When does the tail ln(r)/r⁴ outside a hard core first bind in the s wave? Pointwise and averaged bounds

Take H = −∇² − g v(r) (ħ = 1, mass ½) in the continuum in three dimensions, with v(r) = ln(r)/r⁴ outside a hard core at r = 1, where the wavefunction vanishes. Bound states with ℓ = 0 appear at g = g₁, g₂, …. Write the radial function at zero energy as f/r, and bound g₁ by iterating from f₀ = 1. Compare the start 1 − 1/r², and the case of ℓ = 1.

Bounds are rounded outwards (lower ones down, upper ones up), and Temple's parameter ρ is rounded down. Errors and gaps come from the printed numbers.

Let h = Gf be the bounded solution of −h″ = v f with h(1) = 0. G has a positive kernel and eigenvalues 1/gⱼ, so g₁ lies between the extremes of f/Gf for any positive f (Collatz–Wielandt). Put fₙ₊₁ = Gfₙ.

v f₀ = ln(r)/r⁴
f₁ = 5/36 − 5/(36r²) − ln(r)/(6r²)
f₀/f₁ has its minimum 1/(5/36) = 36/5 = 7.2 at r = ∞, and diverges at r = 1.
v f₁ = 5 ln(r)/(36r⁴) − 5 ln(r)/(36r⁶) − ln²(r)/(6r⁶)
f₂ = 2207/162000 − 25/(1296r²) − 5 ln(r)/(216r²) + 17/(3000r⁴) + 13 ln(r)/(900r⁴) + ln²(r)/(120r⁴)
f₁/f₂ has its minimum (5/36)/(2207/162000) = 22500/2207 ≈ 10.195 at r = ∞, and has its maximum, from the slopes, (1/9)/(73/10125) = 1125/73 ≈ 15.411 at r = 1. Then f₃ and f₄ are found in the same way, but not written out.

G is symmetric, so aᵢ₊ⱼ = ∫₁^∞ v fᵢ fⱼ dr depends only on i + j, and each aₖ/aₖ₊₁ is a Rayleigh quotient above g₁.
a₀ = 1/9 ≈ 0.1111111
a₁ = 5/324 − 1/180 − 1/375 = 73/10125 ≈ 0.007209877, a₀/a₁ = 1125/73 ≈ 15.41096
a₂ = 2207/1458000 − 1/1296 − 1/2700 + 17/147000 + 13/154350 + 1/48020 = 25924/43758225 ≈ 0.0005924372, a₁/a₂ = 1577457/129620 ≈ 12.16986
a₃ ≈ 0.000050443085, a₂/a₃ ≈ 11.74467
a₄ ≈ 4.3266256×10⁻⁶, a₃/a₄ ≈ 11.65876

Temple's inequality needs a number ρ ≤ g₂. Here Tr G = ∫₁^∞ r v (1 − 1/r) dr = 5/36 ≈ 0.13889, so g₁ ≤ a₁/a₂ ≤ 12.17 gives g₂ ≥ 1/(5/36 − 1/12.17) ≥ 17.6. With ρ = 17.6, g₁ ≥ (ρaₖ₊₁ − aₖ)/(ρaₖ₊₂ − aₖ₊₁) if the numerator is positive, and k = 0 gives about 0.0157827/0.00321702. The row for fₙ gives the extremes of fₙ₋₁/fₙ, and then Temple's lower and Rayleigh's upper bound from the unrounded moments up to a₂ₙ, each pair with its relative gap.

iterate | least ratio | greatest | gap/g₁ | Temple | Rayleigh | gap/g₁
f₁ | 7.2 | none | open | 4.9 | 12.17 | 62%
f₂ | 10.1 | 15.5 | 46% | 11.49 | 11.659 | 1.5%
f₃ | 11.22 | 12.17 | 8.2% | 11.6257 | 11.6348 | 0.078%
f₄ | 11.52 | 11.75 | 2.0% | 11.63283 | 11.633355 | 0.0045%

A validated node count gives 11.6332700 < g₁ < 11.6332701, and g₂ ≈ 47.98. Measured from the middle of that interval, the last step divided the least ratio's error by 3.6 and Rayleigh's by 18. Knowing g₂ ≥ 47.9 would raise Temple's bound at f₂ to 11.6311, and cut its error from 1.2% to 0.019%.

Starting instead from f₀ = 1 − 1/r²:
v f₀ = ln(r)/r⁴ − ln(r)/r⁶
f₁ = 419/3600 − 5/(36r²) − ln(r)/(6r²) + 9/(400r⁴) + ln(r)/(20r⁴)
f₀/f₁ has its minimum 1/(419/3600) = 3600/419 ≈ 8.5919 at r = ∞, and has its maximum, from the slopes, 2/(16/225) = 225/8 = 28.125 at r = 1.
v f₁ = 419 ln(r)/(3600r⁴) − 5 ln(r)/(36r⁶) − ln²(r)/(6r⁶) + 9 ln(r)/(400r⁸) + ln²(r)/(20r⁸)
f₂ = 37631/3472875 − 419/(25920r²) − 419 ln(r)/(21600r²) + 17/(3000r⁴) + 13 ln(r)/(900r⁴) + ln²(r)/(120r⁴) − 4997/(14817600r⁶) − 449 ln(r)/(352800r⁶) − ln²(r)/(840r⁶)
f₁/f₂ has its minimum (419/3600)/(37631/3472875) = 6467265/602096 ≈ 10.741 at r = ∞, and has its maximum, from the slopes, (16/225)/(18964/3472875) = 61740/4741 ≈ 13.023 at r = 1.
a₀ = 1/9 − 2/25 + 1/49 = 568/11025 ≈ 0.05151927
a₁ = 419/32400 − 919/90000 − 1/375 + 83/25200 + 13/10290 − 1/3600 − 1/7290 = 655808/156279375 ≈ 0.004196382, a₀/a₁ = 1006425/81976 ≈ 12.27707
a₂ ≈ 0.0003565029, a₁/a₂ ≈ 11.77096
So a₁/a₂ gives g₁ ≤ 11.78, an error of 1.3% instead of 4.6%, and f₁/f₂ lies between 10.74 and 13.1, a gap of 20% instead of 46%.

For ℓ = 1, the radial function is f/r², −h″ + 2h′/r = v f with h(1) = 0, and aᵢ₊ⱼ = ∫₁^∞ v fᵢ fⱼ dr/r². From f₀ = 1:
v f₀ = ln(r)/r⁴
f₁ = 7/100 − 7/(100r²) − ln(r)/(10r²)
f₀/f₁ has its minimum 1/(7/100) = 100/7 ≈ 14.286 at r = ∞, and diverges at r = 1.
v f₁ = 7 ln(r)/(100r⁴) − 7 ln(r)/(100r⁶) − ln²(r)/(10r⁶)
f₂ = 2633/857500 − 49/(10000r²) − 7 ln(r)/(1000r²) + 251/(137200r⁴) + 13 ln(r)/(2450r⁴) + ln²(r)/(280r⁴)
f₁/f₂ has its minimum (7/100)/(2633/857500) = 60025/2633 ≈ 22.797 at r = ∞, and has its maximum, from the slopes, (1/25)/(169/214375) = 8575/169 ≈ 50.740 at r = 1.
a₀ = 1/25 = 0.04
a₁ = 7/2500 − 1/700 − 1/1715 = 169/214375 ≈ 0.0007883382, a₀/a₁ = 8575/169 ≈ 50.73964
a₂ = 2633/21437500 − 1/10000 − 1/24500 + 251/11113200 + 13/893025 + 1/306180 = 37532/1674421875 ≈ 0.00002241490, a₁/a₂ = 9240075/262724 ≈ 35.17027
a₃ ≈ 6.9095792×10⁻⁷, a₂/a₃ ≈ 32.44033
a₄ ≈ 2.1828086×10⁻⁸, a₃/a₄ ≈ 31.65454
Tr G² = 4257/3430000 ≈ 0.0012411 and g₁ ≤ a₁/a₂ ≤ 35.18 allow ρ = 48. Temple's quotient at f₂ is about 0.0000107511/(3.56790×10⁻⁷), so the moments give 30.1 ≤ g₁ ≤ 31.66, while f₁/f₂ lies between 22.7 and 50.8. These gaps are 5.0% and 90% of the node count's g₁ ≈ 31.24.